Josephson array at offset charge 1/4 on the diamond lattice: moment bootstrap

On the infinite diamond lattice, each site has a phase θ and an integer charge n = −i∂/∂θ. A site has 4 neighbours. With ν = n − 1/4 and θ_ij = θ_i − θ_j,
H = ½ Σ ν_i² − 0.05 Σ_⟨ij⟩ cos θ_ij.
Bound the ground-state energy per site, e.

Bounds and proved ranges are rounded outwards (lower ends down, upper ends up). Gaps come from the rounded bounds.

A first lower bound is an uncertainty relation. Let C + iS = 0.05 Σ_j exp i(θ − θ_j) around a site, so that C² + S² ≤ 0.04. For A = ν − i(0.9)S, A†A ≥ 0 reads ν² ≥ 0.9C − 0.81S². A site's energy is at least ½ν² − ½C ≥ 0.405C² − 0.05C − 0.0162, so e ≥ −0.018. Using instead ν² ≥ 1/16 and C ≤ 0.2 gives −0.06875.

Trial states give the upper bounds 1/32 from mean-field theory, which has n = 0; 0.030314 from a product of clusters of 4 sites. A pair gas starts from n = 0 everywhere, with energy 0.03125. Exciting a bond to the normalized first-order correction to its two sites costs Δ = 1, with matrix element τ = 0.035355. Let ψ be the square root of a distribution that excites disjoint bonds with weight y² each, y = 0.035. As ψ ≥ 0 and no off-diagonal element of H is positive, other hops can be dropped, and a bond that is excited with probability w adds at most w(Δ − 2τ/y). The monomer–dimer recursion gives w ≥ 0.0012146. With 2 bonds per site that adds at most −0.0024784, so e ≤ 0.028772.

The bootstrap works with the moments of a large periodic lattice's ground state, which stays a ground state when averaged over the space group, complex conjugation and the global phase. Let 1 be a neighbour of site 0, with a prime for another such neighbour, and average over the choices. Products are Weyl-ordered. Then
e = ½⟨ν²⟩ − 0.1⟨cos(θ₀ − θ₁)⟩.
Minimizing this under constraints that the ground state obeys gives a lower bound. For any operators O, the matrix ⟨O†O′⟩ is positive (positivity), and ⟨[H, O]⟩ = 0 (stationarity). As no O can lower the energy, the matrix G(O, O′) = ½⟨O†[H, O′] + O′†[H, O]⟩ is positive too (stability). For example,
⟨[H, ν₀ exp i(θ₀ − θ₁)]⟩ = −0.025 − 0.075⟨cos(θ₁ − θ₁′)⟩ − ⟨ν₀ν₁ cos(θ₀ − θ₁)⟩ + ⟨ν₀² cos(θ₀ − θ₁)⟩ + 0.025⟨cos(2θ₀ − 2θ₁)⟩ + 0.075⟨cos(2θ₀ − θ₁ − θ₁′)⟩ = 0
G(exp(iθ), exp(iθ)) = 1/2 + ⟨ν⟩
G(exp(−iθ), exp(−iθ)) = 1/2 − ⟨ν⟩
G(exp i(θ₀ − θ₁), exp i(θ₀ − θ₁)) = 1

The first rung is positivity for the operators 1, ν₀, and ν_j and exp ±iθ_0j for the 4 neighbours j of site 0. Later rungs add stationarity and stability, which grow with the moments in use, and these groups of operators (not counting any that the first rung has):
phases (17 operators): exp iθ within two steps
far (36 operators): ν and exp iθ_ij on bonds with an end within one step
two-step (36 operators): exp iθ_ik for two-step paths ijk that contain site 0
doubles (44 operators): exp 2iθ_ij on bonds at site 0, and exp ±i(θ_ji + θ_jk) for paths ijk that contain site 0
kicks (52 operators): exp iθ_i times 1, ν_i, ν_j or exp iθ_ij, and adjoints, on the same bonds
currents (16 operators): ν_i exp ±iθ_ij there
integers: ⟨O†N(N − 1)O′⟩ is positive for phase factors O, as N = n₀ or n₀ + n_j is a whole number
Each dual certificate is checked in interval arithmetic. Its residual is controlled by a priori bounds from ⟨ν²⟩ ≤ 0.27, which holds because e is at most the energy of n = 0.

Each row keeps the earlier constraints. Where there was a choice, the first column shows the gap that each candidate would leave, and the best was taken. Gaps to 0.028772 are relative to the best trial state's gain over the state n = 0, which is 1/32 − 0.028772 = 0.002478.
gap if added | added | moments | largest matrix | e ≥ | gap | seconds (other candidates excluded)
– | first rung | 10 | 14 | −0.011836 | 1639% | 0.01
phases 1639%, far 1590%, two-step 1421%, doubles 1426%, kicks 1295%, currents 1296%, integers 414%, stationarity 1639%, stability 1639% | integers | 34 | 14 | 0.018516 | 414% | 0.02
phases 365%, far 381%, two-step 131%, doubles 305%, kicks 41%, currents 38%, stationarity 372%, stability 409% | currents | 37 | 30 | 0.027840 | 38% | 0.04
phases 38%, far 33%, two-step 18%, doubles 25%, kicks 36%, stationarity 36%, stability 38% | two-step | 110 | 66 | 0.028337 | 18% | 0.1
phases 18%, far 17%, doubles 9.4%, kicks 18%, stationarity 15%, stability 18% | doubles | 185 | 110 | 0.028540 | 9.4% | 0.3
phases 9.4%, far 8.9%, kicks 9.4%, stationarity 8.0%, stability 9.4% | stationarity | 185 | 110 | 0.028573 | 8.0% | 0.4
phases 8.0%, far 7.7%, kicks 8.0%, stability 8.0% | far | 263 | 146 | 0.028581 | 7.7% | 0.8
phases 7.7%, kicks 7.7%, stability 7.7% | phases | 263 | 146 | 0.028581 | 7.7% | 0.9
kicks 7.7%, stability 7.7% | kicks | 263 | 146 | 0.028581 | 7.7% | 0.9
– | stability | 289 | 146 | 0.028581 | 7.7% | 1
The last rung has 19 stationarity equations. Its gap is 1267% without integers, 28% without currents, 19% without two-step, 14% without doubles, 8.9% without stationarity, 8.0% without far and still 7.7% without any one of phases, kicks or stability.

Some optimal moments of the first and last rungs follow. They are uncertified, and quantities at an optimum use their unrounded values. Extremizing a moment on the last rung, with the energy held below the best trial state's, proves a range for it. A dash marks a first-rung moment that isn't in e.
moment | first rung | last rung | proved range
⟨ν⟩ | – | −0.2497 | −0.2506 to −0.2468
⟨ν²⟩ | 0.0214 | 0.0688 | 0.0672 to 0.0712
⟨cos(θ₀ − θ₁)⟩ | 0.225 | 0.058 | 0.048 to 0.069
⟨ν₀ν₁⟩ | – | 0.0609 | 0.0588 to 0.0615
⟨cos(2θ₀ − 2θ₁)⟩ | – | −0.0008 | −0.0033 to 0.0046
The bounds leave open whether the mean charge ⟨n⟩ = ⟨ν⟩ + 1/4 is exactly 0. In all, 0.028581 ≤ e ≤ 0.028772. Fitted to the last rung's moments, the operator A ≈ ν₀ + 0.25 − 0.053i Σ_j sin θ_0j + 0.0022i Σ_j sin 2θ_0j has ⟨A†A⟩ = 0.00024 before rounding, against 0.069 for its first term alone, so its square is a nearly tight constraint.

With integers, currents, two-step, doubles and stationarity added, at other Josephson couplings:
factor | e ≥ | trial state's e | ⟨ν⟩
1/4 | 0.0310931 | 0.0310939 | −0.25001 to −0.24999
1/2 | 0.030615 | 0.030627 | −0.25004 to −0.24988
2 | 0.0159 | 0.0216 | −0.27 to −0.07
4 | −0.063 | −0.029 | −0.30 to 0.22